Rydberg blockade on a 15-site patch of the triangular lattice, at detuning Δ = 1.5

15 atoms sit on a triangular grid of spacing 1 (dots are empty):
 .   .   .   1
   2   3   4   .
 5   6   7   8
   9  10  11  12
 .  13  14  15
A radius of 1.3 blockades 30 pairs. No such pair may be doubly excited. In units of half the Rabi frequency, H = −Σ σˣᵢ − Δk on the allowed configurations, where k counts excited atoms and Δ = 1.5. Bound the lowest energy E₀.

Bounds, including those on Hψ/ψ, ⟨k⟩ and the cliques' levels, are rounded outwards (lower ones down, upper ones up). Widths come from the printed bounds.

Keeping the blockade only inside the cliques {1}, {2,3,6}, {4,7,8}, {5,9}, {10,13,14}, {11,12,15} enlarges the space, which can only lower the energy. Each clique is then a superatom whose drive grows as √size, with lowest level −(1.5 + √(2.25 + 4×3))/2 > −2.638, −(1.5 + √(2.25 + 4×2))/2 > −2.351 and −(1.5 + √(2.25 + 4×1))/2 = −2, so E₀ ≥ −4×2.638 − 2.351 − 2 = −14.903.

Off-diagonal elements are ≤ 0, so E₀ ≥ min Hψ/ψ for any ψ > 0 (Barta). The N(k) configurations with k excitations leave at most F(k) atoms free to be excited. Take ψ = 0.97ᵏ. Then Hψ/ψ (last column) is lowest for an excited set that leaves the most free:
k | N | such a set | its free atoms | F | −k/0.97 − 1.5k − 0.97F ≥
0 | 1 | {} | {1…15} | 15 | −14.55
1 | 15 | {1} | {2,3,5…15} | 13 | −15.15
2 | 75 | {1,2} | {7…15} | 9 | −13.8
3 | 154 | {1,3,5} | {8,10…15} | 7 | −14.39
4 | 128 | {1,3,5,8} | {10,13,14,15} | 4 | −14.01
5 | 37 | {1,3,5,8,15} | {10,13} | 2 | −14.6
6 | 3 | {1,2,7,9,12,14} | {} | 0 | −15.19
So this ψ gives E₀ ≥ −15.19. From above, ψ = 1.3ᵏ weights the rows by N×1.69ᵏ ≈ 1, 25.4, 214, 743, 1044, 510, 69.9. The unrounded weights give ⟨k⟩ ≥ 3.769, so E₀ ≤ −(1.5 + 2/1.3)⟨k⟩ ≤ −11.45.

Now let ψ be any function of k. Barta gives E₀ ≥ −14.37 if every ratio r(k) = ψ(k+1)/ψ(k) has F(k)r(k) ≤ 14.37 − 1.5k − k/r(k−1). Rounding each down:
  r(0) = 14.37/15 → 0.958
  r(1) = (14.37 − 1.5 − 1/0.958)/13 → 0.909
  r(2) = (14.37 − 3 − 2/0.909)/9 → 1.018
  r(3) = (14.37 − 4.5 − 3/1.018)/7 → 0.989
  r(4) = (14.37 − 6 − 4/0.989)/4 → 1.081
  r(5) = (14.37 − 7.5 − 5/1.081)/2 → 1.122
and finally 14.37 − 9 − 6/1.122 ≈ 0.022 ≥ 0. This is a tridiagonal eigenproblem with squared off-diagonals (k+1)F(k) = 15, 26, 27, 28, 20, 12. Rayleigh's upper bound replaces F(k) by its mean (k+1)N(k+1)/N(k), giving 15, 2²×75/15 ≈ 20.0, 3²×154/75 ≈ 18.5, 4²×128/154 ≈ 13.3, 5²×37/128 ≈ 7.23, 6²×3/37 ≈ 2.92.

Or each excited atom brings its own factor:
atoms | neighbours | factor | true occupation ≈
1 | 1: {4} | 1.67 | 0.80
2, 12 | 2: {3,5,6} | 1.05 | 0.03
5, 15 | 5: {2,6,9} | 1.12 | 0.71
13 | 13: {9,10,14} | 0.84 | 0.37
3, 8 | 3: {2,4,6,7} | 1.12 | 0.72
4 | 4: {1,3,7,8} | 0.44 | 0.001
9, 14 | 9: {5,6,10,13} | 1.05 | 0.03
6, 11 | 6: {2,3,5,7,9,10} | 0.41 | 0.01
7 | 7: {3,4,6,8,10,11} | 1.05 | 0.02
10 | 10: {6,7,9,11,13,14} | 0.84 | 0.30
Of the 413 configurations, none is worse than the first of these three:
  {1,3,5,8,13,15} excited, none free: −9 − 1/1.67 − 4/1.12 − 1/0.84 ≥ −14.361
  {1,3,5,8,10,15} excited, none free: −9 − 1/1.67 − 4/1.12 − 1/0.84 ≥ −14.361
  {1,2,7,9,12,14} excited, none free: −9 − 1/1.67 − 5/1.05 ≥ −14.361
So E₀ ≥ −14.361, against −15.19 with one factor.

Barta's and Rayleigh's bounds, each optimized separately, with parameters counted after symmetry and widths relative to the 3.4896 that driving provably gains below −9:
  ψ(k), from the two tridiagonal eigenvalues (6 parameters): [−14.3660, −11.6025], 79%
  a factor per excited atom (10 parameters): [−14.3536, −12.4692], 54%
  × a function of k (15 parameters): [−13.5084, −12.4729], 30%
  × a factor per free atom (24 parameters): [−12.7138, −12.4849], 6.6%
  × pair factors at distance 2 in the blockade graph (41 parameters, 0.2 s): [−12.5994, −12.4863], 3.2%
  eigenvector (all 413 configurations): [−12.4897, −12.4896]

Elsewhere ψ(k) gives [−3.32, −3.02] at Δ = −4, [−9.11, −7.32] at Δ = 0, [−16.57, −13.78] at Δ = 2 and [−120.60, −120.14] at Δ = 20. For large Δ the ends approach −6Δ − 12/Δ and −6Δ − 2.92/Δ.